Positive operators on three qubits: is (A + B)² ≥ A²?

X, Y, Z are Pauli matrices, and a string is a product of them. Show that A and B are nonnegative, and decide whether (A + B)² ≥ A², as it would be for numbers.
  (a) A = 5 + X₂X₃ + 3Z₁Z₃ − 2Y₂Y₃; B = 4 − 2Z₁X₃ + 2Y₁Y₃
  (b) A = 4 + X₂X₃ − Z₁Z₃ + 2Y₂Y₃; B = 7 − 3Z₁X₃ + 4Y₁Y₃
  (c) A = 7 + X₂X₃ + 4Z₁Z₃ − 3Y₂Y₃; B = 5 − Z₁X₃ − 4Y₁Y₃
  (d) A = 4 − X₂X₃ + 2Z₁Z₃ + Y₂Y₃; B = 4 + Z₁X₃ − 3Y₁Y₃

Bounds are rounded outwards (lower ones down, upper ones up).

(a) A sum Σ aP of mutually anticommuting strings squares to Σ a², so it is at least −√(Σ a²). Splitting the terms into such groups,
  3Z₁Z₃ − 2Y₂Y₃ ≥ −√(9 + 4) = −√13
  X₂X₃ ≥ −1
and A ≥ 4 − √13 ≥ 0.39. Likewise
  −2Z₁X₃ + 2Y₁Y₃ ≥ −4 (term by term)
and B ≥ 0. If A and B commuted, that would settle it. But AB − BA = 4iY₁X₂Z₃ − 12iY₃ − 8iZ₁Y₂Z₃.

Anticommuting pairs drop out of the symmetric product: AB + BA = 40 − 4Z₁X₂ + 8X₂X₃ − 12X₁X₃ + 24Z₁Z₃ − 8Y₁Y₂ − 16Y₂Y₃ − 20Z₁X₃ + 20Y₁Y₃, and B² = 24 − 8X₁Z₃ − 16Z₁X₃ + 16Y₁Y₃. The question is whether M = (A + B)² − A² = AB + BA + B² = 64 + 4H is nonnegative, where H = −Z₁X₂ + 2X₂X₃ − 3X₁X₃ + 6Z₁Z₃ − 2Y₁Y₂ − 4Y₂Y₃ − 9Z₁X₃ + 9Y₁Y₃ − 2X₁Z₃.

Take the state (unnormalized, with Z = 1 on ↑):
  2|↑↑↓⟩ + 5|↑↓↑⟩ + 7|↑↓↓⟩ − 3|↓↑↑⟩ + |↓↑↓⟩ − 7|↓↓↑⟩ + 5|↓↓↓⟩ on sites 1, 2 and 3, with ⟨X₁X₃⟩ = ⟨Z₁Z₃⟩ = −10/27, ⟨X₁Z₃⟩ = −8/9, ⟨Y₁Y₂⟩ = −2/9, ⟨Y₁Y₃⟩ = −80/81, ⟨Z₁X₂⟩ = ⟨X₂X₃⟩ = −4/27, ⟨Z₁X₃⟩ = 73/81, ⟨Y₂Y₃⟩ = 2/9
This gives ⟨H⟩ = 4/27 + 2·(−4/27) − 3·(−10/27) + 6·(−10/27) − 2·(−2/9) − 4·(2/9) − 9·(73/81) + 9·(−80/81) − 2·(−8/9) = −457/27 ≤ −16.9259. Then ⟨M⟩ = 64 + 4·(−457/27) = −100/27 ≤ −3.7037, so the inequality is false. M's least eigenvalue (uncertified) is about −3.834.

(b) Grouping the terms,
  −Z₁Z₃ + 2Y₂Y₃ ≥ −√(1 + 4) = −√5
  X₂X₃ ≥ −1
and A ≥ 3 − √5 ≥ 0.76. Likewise
  −3Z₁X₃ + 4Y₁Y₃ ≥ −7 (term by term)
and B ≥ 0. But AB − BA = 8iY₁X₂Z₃ + 6iY₃ + 12iZ₁Y₂Z₃.

Now AB + BA = 56 − 6Z₁X₂ + 14X₂X₃ + 8X₁X₃ − 14Z₁Z₃ + 16Y₁Y₂ + 28Y₂Y₃ − 24Z₁X₃ + 32Y₁Y₃, and B² = 74 − 24X₁Z₃ − 42Z₁X₃ + 56Y₁Y₃. The question is whether M = AB + BA + B² = 130 + 2H is nonnegative, where H = −3Z₁X₂ + 7X₂X₃ + 4X₁X₃ − 7Z₁Z₃ + 8Y₁Y₂ + 14Y₂Y₃ − 33Z₁X₃ + 44Y₁Y₃ − 12X₁Z₃.

Take the state:
  7|↑↑↑⟩ + 6|↑↑↓⟩ − 2|↑↓↑⟩ − 6|↓↑↑⟩ + 7|↓↑↓⟩ − |↓↓↑⟩ − |↓↓↓⟩ on sites 1, 2 and 3, with ⟨X₁X₃⟩ = ⟨Z₁Z₃⟩ = 15/88, ⟨X₁Z₃⟩ = −41/44, ⟨Y₁Y₂⟩ = 25/88, ⟨Y₁Y₃⟩ = −87/88, ⟨Z₁X₂⟩ = ⟨X₂X₃⟩ = −13/88, ⟨Z₁X₃⟩ = 83/88, ⟨Y₂Y₃⟩ = −25/88
This gives ⟨H⟩ = −3·(−13/88) + 7·(−13/88) + 4·(15/88) − 7·(15/88) + 8·(25/88) + 14·(−25/88) − 33·(83/88) + 44·(−87/88) − 12·(−41/44) = −265/4 = −66.25. Then ⟨M⟩ = 130 + 2·(−66.25) = −2.5, so the inequality is false. M's least eigenvalue is about −2.670.

(c) Grouping the terms,
  4Z₁Z₃ − 3Y₂Y₃ ≥ −√(16 + 9) = −5
  X₂X₃ ≥ −1
and A ≥ 1. Likewise
  −Z₁X₃ − 4Y₁Y₃ ≥ −5 (term by term)
and B ≥ 0. But AB − BA = −8iY₁X₂Z₃ − 8iY₃ − 6iZ₁Y₂Z₃.

Now AB + BA = 70 − 2Z₁X₂ + 10X₂X₃ + 32X₁X₃ + 40Z₁Z₃ + 24Y₁Y₂ − 30Y₂Y₃ − 14Z₁X₃ − 56Y₁Y₃, and B² = 42 + 8X₁Z₃ − 10Z₁X₃ − 40Y₁Y₃. The question is whether M = AB + BA + B² = 112 + 2H is nonnegative, where H = −Z₁X₂ + 5X₂X₃ + 16X₁X₃ + 20Z₁Z₃ + 12Y₁Y₂ − 15Y₂Y₃ − 12Z₁X₃ − 48Y₁Y₃ + 4X₁Z₃.

Take the state:
  |↑↑↓⟩ + 2|↑↓↑⟩ + 3|↑↓↓⟩ + |↓↑↑⟩ + 3|↓↓↑⟩ − 2|↓↓↓⟩ on sites 1, 2 and 3, with ⟨X₁X₃⟩ = 3/7, ⟨X₁Z₃⟩ = ⟨Z₁X₃⟩ = 6/7, ⟨Y₁Y₂⟩ = ⟨Y₂Y₃⟩ = 2/7, ⟨Y₁Y₃⟩ = 1, ⟨Z₁X₂⟩ = ⟨X₂X₃⟩ = 0, ⟨Z₁Z₃⟩ = −3/7
This gives ⟨H⟩ = 16·(3/7) + 20·(−3/7) + 12·(2/7) − 15·(2/7) − 12·(6/7) − 48 + 4·(6/7) = −402/7 ≤ −57.4285. Then ⟨M⟩ = 112 + 2·(−402/7) = −20/7 ≤ −2.8571, so the inequality is false. M's least eigenvalue is about −3.294.

(d) Grouping the terms,
  2Z₁Z₃ + Y₂Y₃ ≥ −√(4 + 1) = −√5
  −X₂X₃ ≥ −1
and A ≥ 3 − √5 ≥ 0.76. Likewise
  Z₁X₃ − 3Y₁Y₃ ≥ −4 (term by term)
and B ≥ 0. But AB − BA = 6iY₁X₂Z₃ + 4iY₃ − 2iZ₁Y₂Z₃.

Now AB + BA = 32 − 2Z₁X₂ − 8X₂X₃ + 12X₁X₃ + 16Z₁Z₃ − 6Y₁Y₂ + 8Y₂Y₃ + 8Z₁X₃ − 24Y₁Y₃, and B² = 26 − 6X₁Z₃ + 8Z₁X₃ − 24Y₁Y₃. The question is whether M = AB + BA + B² = 58 + 2H is nonnegative, where H = −Z₁X₂ − 4X₂X₃ + 6X₁X₃ + 8Z₁Z₃ − 3Y₁Y₂ + 4Y₂Y₃ + 8Z₁X₃ − 24Y₁Y₃ − 3X₁Z₃.

Take these blocks side by side:
  5|↑↑⟩ − 7|↑↓⟩ − 6|↓↑⟩ − 4|↓↓⟩ on sites 1 and 3, with ⟨Y₁⟩ = ⟨Y₃⟩ = 0, ⟨Z₁⟩ = 11/63, ⟨X₃⟩ = −11/63, ⟨X₁X₃⟩ = 22/63, ⟨X₁Z₃⟩ = −58/63, ⟨Y₁Y₃⟩ = 62/63, ⟨Z₁X₃⟩ = −59/63, ⟨Z₁Z₃⟩ = −22/63
  |↑⟩ − |↓⟩ on site 2, with ⟨X₂⟩ = −1, ⟨Y₂⟩ = 0
A term's mean is the product of its parts' means in the blocks. This gives ⟨H⟩ = −(11/63)·(−1) − 4·(−1)·(−11/63) + 6·(22/63) + 8·(−22/63) + 8·(−59/63) − 24·(62/63) − 3·(−58/63) = −207/7 ≤ −29.5714. Then ⟨M⟩ = 58 + 2·(−207/7) = −8/7 ≤ −1.1428, so the inequality is false. M's least eigenvalue is about −1.389.